Handy–Bessis bounds for the potential 1/r − 4r inside a hard wall at r = 3 (two dimensions, ℓ = 2)

A particle in two dimensions has H = p² + V(r) inside a hard wall at r = 3, with V = 1/r − 4r and ħ = 2m = 1. Its angular momentum is ℓ = 2. Bound the lowest level of this sector, E₀.

Bounds, including derived ones, are rounded outwards (lower ones down, upper ones up). Widths come from the printed numbers.

The reduced radial function u obeys −u″ + Uu = Eu, with U = 3.75r⁻² + r⁻¹ − 4r, and vanishes at the origin like r^(5/2). The lowest state has no node, so μₜ = ∫rᵗ Gu dr, with G = r^(5/2), are the moments of a positive measure. For a test function Gh, (H − E)Gh = GR with
  R = −h″ − 5r⁻¹h′ + (−4r + r⁻¹ − E)h.
At E = E₀, ∫GRu dr = −σh(3), where σ = r^(5/2) |u′| at r = 3. Taking h = rᵗ gives
  −4μₜ₊₁ − Eμₜ + μₜ₋₁ − t(t + 4)μₜ₋₂ + σ·3ᵗ = 0
With μ₀ = 1, in terms of E, μ₁ and μ₋₁,
  σ = E + 4μ₁ − μ₋₁
  μ₂ = 0.25 + 0.75E + 3μ₁ − 0.25Eμ₁ − 2μ₋₁
  μ₃ = (−48 + 35E − 3E² + 148μ₁ − 12Eμ₁ + E²μ₁ − 36μ₋₁ + 8Eμ₋₁)/16
  μ₄ = (4 + 492E − 35E² + 3E³ + 1440μ₁ − 152Eμ₁ + 12E²μ₁ − E³μ₁ − 464μ₋₁ + 36Eμ₋₁ − 8E²μ₋₁)/64

Their Hankel matrix must be positive, also when weighted by 3r⁻¹ − 1. For instance,
  μ₂ − μ₁² = 0.25 + 0.75E + 3μ₁ − 0.25Eμ₁ − 2μ₋₁ − μ₁² ≥ 0
  μ₁μ₃ − μ₂² = (−1 − 6E − 9E² − 72μ₁ − 35Eμ₁ + 3E²μ₁ + 16μ₋₁ + 48Eμ₋₁ + 4μ₁² + 12Eμ₁² + 156μ₁μ₋₁ − 8Eμ₁μ₋₁ − 64μ₋₁²)/16 ≥ 0
Where that fails, some h has R > 0 and is not negative at a wall, which the integral above forbids at E₀. At E = −6,
  h = −r³ − 10r + 59
  h′ = −3r² − 10
  h″ = −6r
  R = 4r⁴ − 6r³ + 39r² − 275r + 344 + 109r⁻¹
R is positive for 0 < r < 3, with minimum 3.6 at r ≈ 2.36. As h > 0 too, the local energy E + R/h exceeds E, and E₀ > −6 (Barta).
At E = −4.7,
  h = −r⁵ + 200r⁴ − 1500r³ + 3660r² − 3493r + 2082.1
  h′ = −5r⁴ + 800r³ − 4500r² + 7320r − 3493
  h″ = −20r³ + 2400r² − 9000r + 7320
  R = 4r⁶ − 804.7r⁵ + 6939r⁴ − 21445r³ + 23274r² + 10414.5r − 37627.13 + 19547.1r⁻¹
R is positive for 0 < r < 3, with minimum 0.61 at r ≈ 2.24. Also h > 0, so E₀ > −4.7.
At E = −3.6,
  h = −r³ + 7.7r² − 18r + 11.73
  h′ = −3r² + 15.4r − 18
  h″ = −6r + 15.4
  R = 4r⁴ − 34.4r³ + 98.72r² − 83.02r − 68.172 + 101.73r⁻¹
R is positive for 0 < r < 3, with minimum 0.13 at r ≈ 1.81. Here h(3) = 0.03, and h changes sign at r ≈ 1.08 and 2.98. Kept only where h < 0, so that hR < 0, the test function is a trial state of energy below E, so E₀ < −3.6.
At E = −4.44,
  h = −r⁵ + 30r³ − 54.3r² − 30r + 11.74
  h′ = −5r⁴ + 90r² − 108.6r − 30
  h″ = −20r³ + 180r − 108.6
  R = 4r⁶ − 4.44r⁵ − 121r⁴ + 395.4r³ − 91.092r² − 864.46r + 673.7256 + 161.74r⁻¹
R is positive for 0 < r < 3, with minimum 0.27 at r ≈ 2.68. Here h(3) = 0.04, and h changes sign at r ≈ 0.275 and just inside the wall, so E₀ < −4.44.
The table has the best bounds found as more moments are used, each with an exactly checked h. Diagonalization guides the search for E. The interval's width is relative to the first excitation energy in this sector, E₁ − E₀ ≈ 6.41.

moments up to | matrix size | E₀ | width | seconds
r² | 2 | ≥ −5.8 | — | 0.03
r⁴ | 3 | [−5.6, −3.8] | 0.28 | 0.04
r⁶ | 4 | [−4.69, −4.48] | 0.033 | 0.05
r⁸ | 5 | [−4.5864, −4.5815] | 7.6×10⁻⁴ | 0.05
r¹⁰ | 6 | [−4.5852, −4.58437] | 1.3×10⁻⁴ | 0.07
r¹² | 7 | [−4.584689, −4.584639] | 7.8×10⁻⁶ | 0.08
r¹⁴ | 8 | [−4.58466636, −4.58466577] | 9.2×10⁻⁸ | 0.1

With moments up to r⁶: without the matrix weighted by 3r⁻¹ − 1, only E₀ ≥ −5.4 is found.

E₀ is concave in the coefficient of r in V, with slope ⟨r⟩. The same method gives E₀ ≥ −5.6526603 at −4.5 and E₀ ≥ −3.527366 at −3.5. The chords to E₀ ≤ −4.58466577 at −4 put ⟨r⟩ in [2.114, 2.136], and diagonalization gives 2.126.

Let E* be the lowest level for ℓ = 3. With test functions r^(7/2) h, and now μₜ = ∫rᵗ r^(7/2) u dr and σ = r^(7/2) |u′| at r = 3,
  R = −h″ − 7r⁻¹h′ + (−4r + r⁻¹ − E)h
  −4μₜ₊₁ − Eμₜ + μₜ₋₁ − t(t + 6)μₜ₋₂ + σ·3ᵗ = 0
  σ = E + 4μ₁ − μ₋₁
  μ₂ = 0.25 + 0.75E + 3μ₁ − 0.25Eμ₁ − 2.5μ₋₁
  μ₃ = (−64 + 35E − 3E² + 148μ₁ − 12Eμ₁ + E²μ₁ − 36μ₋₁ + 10Eμ₋₁)/16
At E = −3.46,
  h = −r⁵ + 13r⁴ − 61r³ + 127.4r² − 125.4r + 66.602
  h′ = −5r⁴ + 52r³ − 183r² + 254.8r − 125.4
  h″ = −20r³ + 156r² − 366r + 254.8
  R = 4r⁶ − 55.46r⁵ + 287.98r⁴ − 652.66r³ + 361.404r² + 1074.108r − 1933.35708 + 944.402r⁻¹
R is positive for 0 < r < 3, with minimum 0.015 at r ≈ 2.27. Also h > 0, so E* > −3.46.
At E = −3.1,
  h = −r³ + 7.3r² − 15.6r + 8.11
  h′ = −3r² + 14.6r − 15.6
  h″ = −6r + 14.6
  R = 4r⁴ − 32.3r³ + 84.03r² − 46.5r − 107.259 + 117.31r⁻¹
R is positive for 0 < r < 3, with minimum 0.027 at r ≈ 2.74. Here h(3) = 0.01, and h changes sign at r ≈ 0.765 and just inside the wall, so E* < −3.1.
Moments up to r¹⁴ put E* in [−3.38412295, −3.38412221], and E* − E₀ in [1.20054282, 1.20054415].